Raising a lower bound with cutting planes, one fixed square at a time: one Si–N σ bond and one lone pair of the molecule CC#CN(C)[SiH3]

The molecule C₄H₉NSi (SMILES CC#CN(C)[SiH3], with its heavy atoms numbered from the left). Bond lengths in Å: N–Si 1.73. We keep 4 electrons in 3 localized RHF/6-31G orbitals, and freeze the other 50. Filled in the mean field: 1 = σ(N–Si), 2 = p(N). Empty: 3 = σ*(N–Si).

Let a_p and b_p remove an up and a down electron from orbital p, and E_pq = a_p†a_q + b_p†b_q. Then H = Σ h_pq E_pq + ½ Σ (pq|rs) (E_pq E_rs − δ_qr E_ps) is defined by these rounded integrals, with h_pq = h_qp and (pq|rs) = (qp|rs) = (rs|pq). Any others are set to zero. That can drop small repulsion integrals, apart from their mean field, which we add to h. With that and the rounding, this H is only a model of the active space. Energies are in millihartree.
h11 = −2532, h22 = −2105, h33 = −1256, h12 = −62, h13 = −361, h23 = −16
(11|11) = 707, (11|22) = 549, (11|33) = 480, (22|22) = 615, (22|33) = 385, (33|33) = 411
(12|12) = 61, (13|13) = 103, (23|23) = 15
(11|12) = 6, (11|13) = 127, (11|23) = 7, (22|12) = 22, (22|13) = 126, (22|23) = 6, (33|12) = 4, (33|13) = 42, (33|23) = 5
(12|13) = 3, (12|23) = 19

E₀ is the lowest energy of this finite-basis H for 4 electrons with total spin 0. ⟨H⟩ is linear in the moments γ_pq = ⟨E_pq⟩ and Γ(pq|rs) = ⟨E_pq E_rs⟩ − δ_qr γ_ps, the spin-free one- and two-electron reduced density matrices (RDMs). As H is real, we can take the state to be real, with γ_pq = γ_qp and Γ(pq|rs) = Γ(rs|pq) = Γ(qp|sr). Minimizing ⟨H⟩ over all values of the moments that meet a chosen set of necessary conditions is a semidefinite program, and gives a lower bound (the variational 2-RDM method, or bootstrap).

Our operators are the excitations E_pq, the triplet excitations M_pq = √6 b_p†a_q, the singlet pairs S_pq = b_q a_p + b_p a_q, the triplet pairs T_pq = √6 a_q a_p, the hole pairs S† and T†, and c_p = √2 a_p and c†. The square roots only clear fractions. Averaging a state over all directions of its spin leaves γ and Γ unchanged, so we always do so, for trial states too. Then γ and Γ determine the averages of our operators' products. Normal ordering gives
⟨E_pq†E_rs⟩ = δ_pr γ_qs + Γ(qp|rs)
⟨M_pq†M_rs⟩ = 3δ_pr γ_qs − Γ(qp|rs) − 2Γ(qs|rp)
⟨S_pq†S_rs⟩ = Γ(pr|qs) + Γ(ps|qr)
For holes, add 2δ_pq w_rs + 2δ_rs w_pq − δ_ps w_rq − δ_rq w_ps to each Γ(pq|rs), where w = δ − γ.

The N-representability conditions that we impose are:
- Sum rules, two for the number of electrons and one for the total spin: R = Σ γ_pp − 4, R_pq = Σ_r Γ(pq|rr) − 3γ_pq and V_pq = Σ_r Γ(pr|rq) are zero.
- Box bounds: 0 ≤ γ_pp ≤ 2, 0 ≤ Γ(pp|qq) ≤ 4, and any other γ is within ±1 and Γ within ±2.
- ⟨A†A⟩ ≥ 0 for each single operator A above.
- The square O†O has ⟨O†O⟩ ≥ 0 for every real combination O of the operators in a chosen basis, so that their moment matrix ⟨A†B⟩ is positive semidefinite. It has a block for each type of operator, and the constant 1 counts as type E. Complete blocks give the P (S, T), Q (S†, T†) and G (E, M) conditions. With only two holes, Q alone would already be exact.

This H is small enough to diagonalize, so we do that first. To make a trial state, we take the main kets of the exact lowest state, and optimize and round their amplitudes. This trial state, which we don't normalize, gives an upper bound. In its kets, pq creates the singlet pair a_p†b_q† + a_q†b_p†, and pp creates a_p†b_p†.
ψ = 100|11 22⟩ − 6|22 33⟩ − |11 33⟩
Its energy is U ≈ −5884.359, and its correlation energy, counted from its first ket, is 6.4. The orbitals hold 1.99, 2.00 and 0.01 electrons. By the gap we mean U minus the lower bound, and by a gain or loss a rise or fall of the lower bound. We also solve with complete blocks beforehand, and use that bound and E₀ to judge our progress and decide when to stop.

We start with the operators that act on a single orbital:
Complete blocks: c, c†
Block E: 1, E11, E22, E33
Block M: M11, M22, M33
Block S: S11, S22, S33
Block S†: S11†, S22†, S33†
The bound is then −6476.

Instead of enlarging the basis, we now add cutting planes: single conditions ⟨O†O⟩ ≥ 0, in which O has up to 4 terms with fixed coefficients. The most violated cut on a few operators is the lowest eigenvector of their moment matrix at the minimizer. We also try 1 − θ times that matrix plus θ times the trial state's, which favours an O that nearly annihilates ψ. The eigenvectors are scaled and rounded to integers.

If the square averages to −v at the minimizer and to s in ψ, then moving the minimizer a fraction v/(v + s) of the way to ψ satisfies the cut. So its gain has the ceiling gap × v/(v + s). At each step we search all the operators, in the basis or not, for small sets that give a violated cut, and shortlist up to ten by cheap estimates that use ψ. We make their cuts for θ = 0, 0.5, 0.8 and 0.95, and discard any that the minimizer satisfies. We try the rest by solving again, and keep the best. Those that we show or work through are picked afterwards: the winner, and a random sample that favours cuts from the same set. Choices are made before rounding, and ties or very near ties are broken arbitrarily. Gains, losses and computed bounds follow from the rounded gaps, so a very small gain or loss shows as zero. Moments, matrix entries, weights and other diagnostics are each rounded from unrounded values, so they can disagree in the last digits, or show as zero when small. Numbers are computed in floating point unless they are called proved. Proved bounds are rounded outwards, and the windows between them come from the printed numbers, as do percentages. By the minimizer we mean the optimal moments, taken near their analytic centre if they aren't unique.

The dual solution is a certificate: it writes ⟨H⟩ as the bound plus nonnegative terms, such as weighted squares. A term's slack is its value in ψ, so the slacks add up to the gap and show where the bound, or ψ, falls short. In a tight certificate, an operator's square can therefore have a large weight only if the operator nearly annihilates ψ. A certificate's split into squares isn't unique, so squares that we quote in different places can come from different splits.

Step 1. The gap is 592. We try 10 cuts, and show 4.
Terms with most slack, taking at most one from each block: 170(2 − Γ(13|33)) has 340; 38(2 + Γ(12|32)) has 76.
The minimizer has Γ(13|33) = 2 (0.00 in ψ; coefficient 84 in ⟨H⟩, counting every term with this moment). For A = M13 and B = M33,
⟨A†A⟩ = 3γ33 − 2Γ(11|33) − Γ(13|31) = 0.02
⟨A†B⟩ = −3Γ(13|33) = −6, ⟨B†B⟩ = 3γ33 − 3Γ(33|33) = 0
In ψ, these entries are 0.02; 0, 0.
θ | O | ⟨O†O⟩ | in ψ | ceiling | gain
0 | A + B | −12 | <0.1 | 592 | 339
0.5 | E13 − E33 | −4.0 | 0.02 | 589 | 337
0.8 | 4 M33 + M31 | −42 | 6.0 | 518 | 271
0 | 2 S13† − S33† | −12 | 4.0 | 444 | 230
We keep the square of M13 + M33. Since M13 puts an electron into the nearly full σ(N–Si), it nearly annihilates ψ, and its square averages to only 0.022 there.

Step 2. The gap is 252.8. We try 9 cuts, and show 5.
Terms with most slack: 38(2 + Γ(12|32)) has 76; 32(2 + Γ(12|22)) has 64.
The minimizer has Γ(12|22) = −2 (0.00 in ψ; coefficient 44 in ⟨H⟩) and Γ(12|32) = −2 (0.00 in ψ; coefficient 38 in ⟨H⟩). For A = S12†, B = S13† and C = S22†,
⟨A†A⟩ = 2 − γ11 − γ22 + Γ(11|22) + Γ(12|21) = 0
⟨A†B⟩ = −γ23 + Γ(11|23) + Γ(12|31) = −4, ⟨B†B⟩ = 2 − γ11 − γ33 + Γ(11|33) + Γ(13|31) = 0
⟨A†C⟩ = −2γ12 + 2Γ(12|22) = −4.00, ⟨B†C⟩ = 2Γ(12|32) = −4, ⟨C†C⟩ = 4 − 4γ22 + 2Γ(22|22) = 0.00
In ψ, these entries are 0; 0, 0; 0, 0, 0.00.
θ | O | ⟨O†O⟩ | in ψ | ceiling | gain
0 | A + B + C | −24 | <0.1 | 253 | 100.0
0.5 | M12 − M13 − M23 | −36 | <0.1 | 253 | 43.9
0.95 | M13 − M21 + M23 | −36 | <0.1 | 253 | 31.9
0.5 | 2 S13 + S12 + S22 | −34 | 6.0 | 215 | 45.5
0.8 | S13† + S22† | −8.0 | <0.01 | 253 | 76.0
We keep the square of S12† + S13† + S22†. Since S22† puts an electron into the nearly full p(N), it nearly annihilates ψ, and its square averages to only 0.0004 there.

Step 3. The gap is 152.8. We try 11 cuts, and show 3.
Terms with most slack: 25(2 + Γ(12|23)) has 49; 15(2 − Γ(12|31)) has 29; 11(2 + Γ(13|22)) has 23.
The minimizer has Γ(11|12) = −2.00 (0.00 in ψ; coefficient 12 in ⟨H⟩) and Γ(12|31) = 2 (0.00 in ψ; coefficient 6 in ⟨H⟩). For A = M11, B = M21 and C = M23,
⟨A†A⟩ = 3γ11 − 3Γ(11|11) = 0
⟨A†B⟩ = −3Γ(11|12) = 5.99, ⟨B†B⟩ = 3γ11 − 2Γ(11|22) − Γ(12|21) = 0.00
⟨A†C⟩ = −Γ(11|23) − 2Γ(12|31) = −6, ⟨B†C⟩ = 3γ13 − Γ(12|23) − 2Γ(13|22) = 6, ⟨C†C⟩ = 3γ33 − 2Γ(22|33) − Γ(23|32) = 0.00
In ψ, these entries are 0; 0, 0.00; 0, 0, 0.00.
θ | O | ⟨O†O⟩ | in ψ | ceiling | gain
0 | A − B + C | −36 | <0.1 | 153 | 72.0
0.5 | S12† − S13† + S23† | −24 | 0 | 153 | 60.1
0 | S12† + S23† | −8.0 | 0 | 153 | 71.8
We keep the square of M11 − M21 + M23.

Step 4. The gap is 80.8. We try 8 cuts, and show 3.
Terms with most slack: 22(2 − Γ(11|12)) has 44; 6.0(2 + Γ(12|13)) has 12.
The minimizer has Γ(11|12) = 2 (0.00 in ψ; coefficient 12 in ⟨H⟩). For A = M11 and B = M12,
⟨A†A⟩ = 3γ11 − 3Γ(11|11) = 0
⟨A†B⟩ = 3γ12 − 3Γ(11|12) = −5.99, ⟨B†B⟩ = 3γ22 − 2Γ(11|22) − Γ(12|21) = 0.03
In ψ, these entries are 0; 0, 0.02.
θ | O | ⟨O†O⟩ | in ψ | ceiling | gain
0 | A + B | −12 | <0.1 | 81 | 47.8
0 | 2 E13 + 2 E21 − E11 | −28 | 4.0 | 71 | 21.0
0 | M11 + M21 | −12 | <0.1 | 81 | 48.0
We keep the square of M11 + M21.

Step 5. The gap is 32.8. We try 11 cuts, and show 8.
Slack in each block or other part of the certificate, leaving out any that rounds to zero: box bounds 32.0, cuts 0.6, S† 0.1, c† 0.1.
The minimizer has Γ(12|13) = −2 (0.00 in ψ; coefficient 6 in ⟨H⟩) and Γ(12|23) = −2 (0.00 in ψ; coefficient 38 in ⟨H⟩). For A = E12, B = E31 and C = E32,
⟨A†A⟩ = γ22 + Γ(12|21) = 0.01
⟨A†B⟩ = Γ(12|13) = −2, ⟨B†B⟩ = γ11 + Γ(13|31) = 1.99
⟨A†C⟩ = Γ(12|23) = −2, ⟨B†C⟩ = γ12 + Γ(13|32) = −2.00, ⟨C†C⟩ = γ22 + Γ(23|32) = 1.99
In ψ, these entries are 0.007; 0, 1.99; 0, 0, 1.99.
θ | O | ⟨O†O⟩ | in ψ | ceiling | gain
0 | A + B + C | −8.0 | 4.0 | 21.9 | 11.8
0.5 | 2A + B + C | −16 | 4.0 | 26.2 | 19.6
0.8 | 4A + B + C | −32 | 4.1 | 29.1 | 23.4
0.95 | 13A + B + C | −102 | 5.2 | 31 | 23.1
0.95 | M12 − M13 + M21 + M22 | −60 | <0.1 | 33 | 15.6
0.95 | M12 − M13 + M22 | −36 | <0.1 | 33 | 14.3
0.95 | 2 S23† + S11† + S12† | −32 | <0.1 | 33 | 23.7
0.95 | S11† + S23† | −8.0 | 0.01 | 33 | 12.0
We keep the square of 2 S23† + S11† + S12†.

Step 6. The gap is 9.14. We try 8 cuts, and show 5.
Slack by part: box bounds 8.0, cuts 0.6, S† 0.2, c 0.1, c† 0.2.
Terms with most slack: 2.0(2 + Γ(13|32)) has 4.0; 2.0(2 − Γ(23|33)) has 4.0.
The minimizer has Γ(13|32) = −2 (0.00 in ψ; coefficient 0 in ⟨H⟩) and Γ(23|33) = 2 (0.00 in ψ; coefficient 10 in ⟨H⟩). For A = E13, B = E23 and C = E33,
⟨A†A⟩ = γ33 + Γ(13|31) = 0.01
⟨A†B⟩ = Γ(13|32) = −2, ⟨B†B⟩ = γ33 + Γ(23|32) = 0.00
⟨A†C⟩ = Γ(13|33) = 0.00, ⟨B†C⟩ = Γ(23|33) = 2, ⟨C†C⟩ = γ33 + Γ(33|33) = 0.02
In ψ, these entries are 0.01; 0, 0.00; 0, 0, 0.01.
θ | O | ⟨O†O⟩ | in ψ | ceiling | gain
0 | A + B − C | −8.0 | 0.02 | 9.1 | 7.98
0.95 | 2B + A − C | −16 | <0.1 | 9.1 | 7.98
0 | M12 − M23 − M33 | −32 | <0.1 | 9.1 | 4.12
0 | S13† + S23† | −8.0 | 0 | 9.1 | 3.99
0.5 | 2 S13† + 2 S23† − S33† | −43 | 4.0 | 8.4 | 5.39
We keep the square of 2 E23 + E13 − E33.

Step 7. The gap is 1.155. We try 22 cuts, and show 8.
Slack by part: cuts 0.64, S† 0.15, c 0.14, c† 0.23.
Terms with most slack: the square of M13 + M33 with weight 28 has 0.61; the square of S11† + 0.36 S22† + 0.07 S33† with weight 300 has 0.15; the square of c2† + 0.92 c1† + 0.05 c3† with weight 14 has 0.15.
The minimizer has Γ(13|33) = 0.005 (0.000 in ψ; coefficient 84 in ⟨H⟩) and Γ(33|33) = 0.0100 (0.0074 in ψ). For A = M33 and B = M13,
⟨A†A⟩ = 3γ33 − 3Γ(33|33) = 0
⟨A†B⟩ = −3Γ(13|33) = −0.01415, ⟨B†B⟩ = 3γ33 − 2Γ(11|33) − Γ(13|31) = 0.0283
In ψ, these entries are 0; 0, 0.022.
θ | O | ⟨O†O⟩ | in ψ | ceiling | gain
0 | 2A + B | −0.028 | 0.022 | 0.65 | 0.378
0.5 | 3A + B | −0.057 | 0.022 | 0.83 | 0.496
0.8 | 6A + B | −0.14 | 0.022 | 1.00 | 0.316
0.95 | 22A + B | −0.59 | 0.022 | 1.11 | 0.076
0.8 | 11 M13 + 9 M33 − 8 M11 − M31 | −17 | 0.7 | 1.11 | 0.000
0.5 | 9 M33 + 8 M13 − M31 | −8.0 | 1.6 | 0.96 | 0.338
0.5 | 3 S13 − S33 | −0.032 | 0.017 | 0.75 | 0.372
0 | 13 S13† + S33† | −2.9 | 4.0 | 0.49 | 0.128
We keep the square of 3 M33 + M13.

Step 8. The gap is 0.659. We try 21 cuts, and show 7.
Slack by part: cuts 0.24, S† 0.06, c 0.14, c† 0.22.
The minimizer has γ13 = 0.13 (0.00 in ψ; coefficient −722 in ⟨H⟩). For A = M33, B = M13 and C = M31,
⟨A†A⟩ = 3γ33 − 3Γ(33|33) = 0.000
⟨A†B⟩ = −3Γ(13|33) = −0.0043, ⟨B†B⟩ = 3γ33 − 2Γ(11|33) − Γ(13|31) = 0.025
⟨A†C⟩ = 3γ13 − 3Γ(13|33) = 0.38, ⟨B†C⟩ = −3Γ(13|13) = 0.38, ⟨C†C⟩ = 3γ11 − 2Γ(11|33) − Γ(13|31) = 5.97
In ψ, these entries are 0; 0, 0.022; 0, 0.36, 5.98.
θ | O | ⟨O†O⟩ | in ψ | ceiling | gain
0 | 8A + 5B − C | −3.6 | 2.9 | 0.36 | 0.171
0.5 | 11A + 9B − C | −8.1 | 1.3 | 0.57 | 0.283
0.8 | 13A + 12B − C | −11 | 0.5 | 0.63 | 0.323
0.95 | 15B + 15A − C | −13 | 0.1 | 0.65 | 0.344
0.5 | 24 M33 − M31 | −12 | 6.0 | 0.44 | 0.196
0.5 | 7 S12† + S11† | −0.037 | 0.014 | 0.48 | 0.091
0.8 | 40 S13† + S33† | −16 | 4.0 | 0.53 | 0.237
We keep the square of 15 M13 + 15 M33 − M31. To see why M13 and M31 go together, note that M13|22 33⟩ = −M31|11 22⟩. These kets have amplitudes −6 and 100 in ψ, so they cancel in M13 − 0.06 M31. Its square averages to 0 in ψ, against 0.022 for M13 alone.

Step 9. The gap is 0.315. We try 11 cuts, and show 6.
Slack by part: cuts 0.197, S† 0.029, c† 0.089.
Terms with most slack: the square of M33 + 0.33 M13 with weight 67 has 0.16; the square of c2† + 0.22 c1† + … with weight 131 has 0.09.
The minimizer has Γ(33|33) = 0.0082 (0.0074 in ψ) and Γ(13|33) = 0.0013 (0.0000 in ψ; coefficient 84 in ⟨H⟩). For A = M33 and B = M13,
⟨A†A⟩ = 3γ33 − 3Γ(33|33) = 0
⟨A†B⟩ = −3Γ(13|33) = −0.00387, ⟨B†B⟩ = 3γ33 − 2Γ(11|33) − Γ(13|31) = 0.02324
In ψ, these entries are 0; 0, 0.022.
θ | O | ⟨O†O⟩ | in ψ | ceiling | gain
0 | 5A + B | −0.015 | 0.022 | 0.128 | 0.048
0.5 | 9A + B | −0.046 | 0.022 | 0.213 | 0.024
0.8 | 21A + B | −0.14 | 0.022 | 0.272 | 0.010
0 | 5 M11 − M12 | −0.018 | 0.022 | 0.142 | 0.012
0.5 | M21 − M33 | −0.019 | 0.0006 | 0.31 | 0.000
0.8 | 19 S12† + S11† | −0.090 | 0.014 | 0.273 | 0.035
We keep the square of 5 M33 + M13.

Step 10. The gap is 0.267. We try 16 cuts, and show 4.
The minimizer has Γ(13|33) = 0.0020 (0.0000 in ψ; coefficient 84 in ⟨H⟩) and Γ(33|33) = 0.0080 (0.0074 in ψ). For A = M33 and B = M13,
⟨A†A⟩ = 3γ33 − 3Γ(33|33) = 0.00153
⟨A†B⟩ = −3Γ(13|33) = −0.006126, ⟨B†B⟩ = 3γ33 − 2Γ(11|33) − Γ(13|31) = 0.023
In ψ, these entries are 0; 0, 0.022.
θ | O | ⟨O†O⟩ | in ψ | ceiling | gain
0 | 4A + B | −0.0015 | 0.022 | 0.017 | 0.003
0.8 | 15 M11 − M12 | −0.14 | 0.022 | 0.231 | 0.043
0 | 2 M11 + M21 | −0.0026 | 0.00060 | 0.217 | 0.006
0.8 | 3 M21 + 2 M22 − 2 M33 + M12 | −0.33 | 0.005 | 0.263 | 0.000
We keep the square of 15 M11 − M12.

Step 11. The gap is 0.224. We try 8 cuts, and show 6.
The minimizer has Γ(11|12) = 0.0004 (0.0000 in ψ; coefficient 12 in ⟨H⟩). For A = M11 and B = M21,
⟨A†A⟩ = 3γ11 − 3Γ(11|11) = 0
⟨A†B⟩ = −3Γ(11|12) = −0.001257, ⟨B†B⟩ = 3γ11 − 2Γ(11|22) − Γ(12|21) = 0.00251
In ψ, these entries are 0; 0, 0.0006.
θ | O | ⟨O†O⟩ | in ψ | ceiling | gain
0 | 2A + B | −0.0025 | 0.00060 | 0.181 | 0.015
0.5 | 3A + B | −0.0050 | 0.00060 | 0.200 | 0.019
0.8 | 4A + B | −0.0075 | 0.00060 | 0.207 | 0.020
0.95 | 8A + B | −0.018 | 0.0006 | 0.217 | 0.015
0 | 4 M33 + M13 | −0.0015 | 0.022 | 0.014 | 0.002
0 | 4 S13 − S33 | −0.0030 | 0.018 | 0.032 | 0.002
We keep the square of 4 M11 + M21.

Steps 12 and 13, showing only what we keep:
step | gap | θ | O | ⟨O†O⟩ | in ψ | ceiling | gain
12 | 0.204 | 0.8 | 40 S12† + S11† | −0.060 | 0.014 | 0.165 | 0.008
13 | 0.196 | 0 | 28 E23 + 1 | −0.19 | 1.2 | 0.027 | 0.005

With 13 cuts, the bound is −5884.550 and the gap is 0.191. We stop here, because our limited search finds no candidate that gains much, though a wider one might. These are the cuts' weights in the final certificate, and what each is now worth:
step | gain when added | weight now | loss if removed now
1 | 339 | 0 | 0.000
2 | 100.0 | 10 | 227.8
3 | 72.0 | 5.0 | 119.8
4 | 48.0 | 0 | 0.000
5 | 23.7 | 0.75 | 23.85
6 | 7.98 | 0.50 | 7.99
7 | 0.496 | 0 | 0.000
8 | 0.344 | 0.022 | 0.272
9 | 0.048 | 4.7 | 0.071
10 | 0.043 | 0.085 | 0.001
11 | 0.020 | 3.6 | 0.024
12 | 0.008 | 0.32 | 0.013
13 | 0.005 | 0.036 | 0.005
Putting the cuts' terms into the basis instead (10 more operators), so that the solver can choose the coefficients, leaves a gap of 0.056.

Completing every block, which gives all of P, Q and G, would leave a gap of 0.056. Adding the T1 and T2 conditions as well, ⟨O†O + OO†⟩ ≥ 0 for every cubic O, would leave 0.056.

For a proof in whole numbers, we take the conditions that we chose, and leave out operators or split blocks wherever that loses little. We then search for whole numbers near their sum-of-squares certificate for 4000⟨H⟩, by lattice reduction and simulated annealing, having found nothing good enough for 40⟨H⟩, 100⟨H⟩, 400⟨H⟩ or 1000⟨H⟩. Each Gram matrix Z below is given by its lower triangle. It is positive semidefinite, since in Gaussian elimination every pivot is positive, and so Σ Z_AB ⟨A†B⟩ ≥ 0.

S11†: 1632096
S22†: 61000 957555
S33†: 100998 15000 6382
Pivots: 1632096, 955275, 0.10

Single squares, with |O|² = O†O: 2001|2 E23 + E13 − E33|² + 143|28 E23 + 1|² + 20001|M11 − M21 + M23|² + 89|15 M13 + 15 M33 − M31|² + 18795|5 M33 + M13|² + 343|15 M11 − M12|² + 14333|4 M11 + M21|² + 486538|S13†|² + 38001|S12† + S13† + S22†|² + 3000|2 S23† + S11† + S12†|² + 1282|40 S12† + S11†|²
Sum rules: −1930502 R + 39329 R11 + 32000 R12 + 915996 R13 + 133945 R22 + 20002 R23 + 1433950 R33 − 918573 V11 − 8004 V12 + 99998 V13 − 895057 V22 + 28002 V23 + 842942 V33
Subtract the averages of all these from 4000⟨H⟩. For example, these coefficients of 4000⟨H⟩ split as follows:
γ12: −496000 = −399994 (single squares) − 96000 (sum rules) − 6 (remainder)
γ13: −2888000 = −140016 (single squares) − 2747988 (sum rules) + 4 (remainder)
γ23: −128000 = −67994 (single squares) − 60006 (sum rules)
Γ(11|12): 48000 = 24004 (single squares) + 23996 (sum rules)
Γ(12|12): 244000 = 244000 (S†)
Γ(12|21): 244000 = 2057524 (single squares) − 1813630 (sum rules) + 106 (remainder)
Γ(13|13): 412000 = 8010 (single squares) + 403992 (S†) − 2 (remainder)
Γ(13|31): 412000 = 487631 (single squares) − 75631 (sum rules)
Γ(23|23): 60000 = 60000 (S†)
Γ(23|32): 60000 = 112115 (single squares) − 52115 (sum rules)
The remainder is −23532895 − 40γ11 − 6γ12 + 4γ13 − 2267γ22 + 138γ33 + 6Γ(11|13) − 121Γ(11|22) − 2Γ(11|23) + 106Γ(12|21) − 4Γ(12|32) − 2Γ(13|13) − 2Γ(13|33) − 4Γ(22|23) + 107Γ(22|33) + 43Γ(33|33), which by the box bounds is at least −23538255.
So E₀ ≥ −23538255/4000. The computed bound was −5884.550, so this shorter proof gives up 0.014.

With the trial state, we have proved −5884.564 ≤ E₀ ≤ −5884.358, a window of 0.206, or 3.2% of ψ's correlation energy. Our earlier diagonalization gave E₀ ≈ −5884.414, so the lower bound is off by 0.150 and the upper by 0.056.